Hydrogen in a spherical cavity with a harmonic potential and a Robin wall: Temple and Lehmann bounds

In atomic units, H = −½∇² − 1/r + 0.03125r² acts in the 3D continuum region r < 3, with ∂ψ/∂r = 0.25ψ at r = 3. Enclose E, the lowest level with ℓ = 0. Levels are counted within that sector.

Bounds, including intermediate ones, are rounded outwards (lower ones down, upper ones up). Gaps and percentages come from the printed numbers.

If E < ρ ≤ E₂, the second level, then (H − E)(H − ρ) ≥ 0. That gives Temple's E ≥ ⟨H⟩ − variance/(ρ − ⟨H⟩) whenever ⟨H⟩ < ρ. A polynomial with one node whose local energy Hψ/ψ is proved to exceed 0.098 shows that E₂ does too. Rounding down, take ρ = 0.09.

Put r = 3x and write the radial function as f(x). On 0 < x < 1,
  Hf = [−16x f″ − 32f′ − (96 − 81x³)f]/(288x).
The measure is x² dx, and f needs f′(1) = (3/4)f(1). The first three basis functions are
  f₁ = 1 + 3x,  Hf₁ = −(2/3)/x − 1 + (9/32)x² + (27/32)x³
  f₂ = 5x − x²,  Hf₂ = −(5/9)/x − 4/3 + (1/3)x + (45/32)x³ − (9/32)x⁴
  f₃ = 9x² − 5x³,  Hf₃ = −3 + (1/3)x + (5/3)x² + (81/32)x⁴ − (45/32)x⁵
i, j | ⟨fᵢ, fⱼ⟩ | ⟨fᵢ, Hfⱼ⟩ | ⟨Hfᵢ, Hfⱼ⟩
1, 1 | 109/30 | −4651/3360 | 1137569/1290240
1, 2 | 71/20 | −15011/11520 | 6490649/7741440
2, 2 | 73/21 | −148189/120960 | 8500169/10644480
1, 3 | 349/105 | −5079/4480 | 7999513/10644480
2, 3 | 183/56 | −9509/8960 | 92418913/127733760
3, 3 | 781/252 | −33179/36960 | ≈0.706130093

Alone, f₁ has ⟨H⟩ = −4651/12208 ≈ −0.38098 and variance 0.097517. Subtracting 0.097517/0.47098 ≈ 0.20705 gives E ≥ −0.589.
The 2×2 secular equation ε² + 0.4152953ε − 0.07529938 ≈ 0 has roots −0.55176 and 0.13647 (rounded up), so E ≤ −0.55176. Lehmann's vector, which maximizes the Temple bound, is near
  f = 2f₁ − f₂ = 2 + x + x²,
  Hf = −(7/9)/x − 2/3 − (1/3)x + (9/16)x² + (9/32)x³ + (9/32)x⁴,
with ⟨H⟩ ≈ −0.407 and variance 0.08951. Subtracting 0.08951/0.497 ≈ 0.180 gives E ≥ −0.587.
The 3×3 secular equation ε³ − 1.76789ε² − 1.08687ε + 0.123121 ≈ 0 has roots −0.56094, 0.098406 and 2.2305 (rounded up), so E ≤ −0.56094. Lehmann's vector is near
  f = 7f₁ − 6f₂ + f₃ = 7 − 9x + 15x² − 5x³,
  Hf = −(4/3)/x − 2 − (5/3)x + (349/96)x² − (81/32)x³ + (135/32)x⁴ − (45/32)x⁵,
with ⟨H⟩ ≈ −0.4229 and variance 0.08534. Subtracting 0.08534/0.5129 ≈ 0.1664 gives E ≥ −0.590.

More polynomials close the gap, which is given relative to Δ = E₂ − E ≈ 0.661:
functions | Ritz upper | Temple with Ritz's vector | Lehmann lower | gap/Δ | seconds
1 | −0.38 | −0.59 | −0.59 | 0.32 | 0.001
2 | −0.551 | −0.642 | −0.587 | 0.054 | 0.002
3 | −0.560 | −0.591 | −0.587 | 0.041 | 0.003
4 | −0.56258 | −0.56372 | −0.56334 | 0.0011 | 0.005
6 | −0.56261303 | −0.56261484 | −0.56261394 | 1.4e-6 | 0.01
8 | −0.56261305399 | −0.56261305507 | −0.56261305444 | 6.8e-10 | 0.01

At ρ = 0.09, raising the lower bound from −0.587 to −0.56261305444 closes 90% of the 3-function gap.

Local-energy bounds on the same level as the outer wall moves:
outer wall's r | lower | upper
2.1 | −0.86577 | −0.86576
2.7 | −0.64022 | −0.64021
3 | −0.56262 | −0.56261
3.9 | −0.44420 | −0.44419
Enlarging the cavity from 2.1 to 2.7 raises the level, which couldn't happen with ψ = 0 on that wall.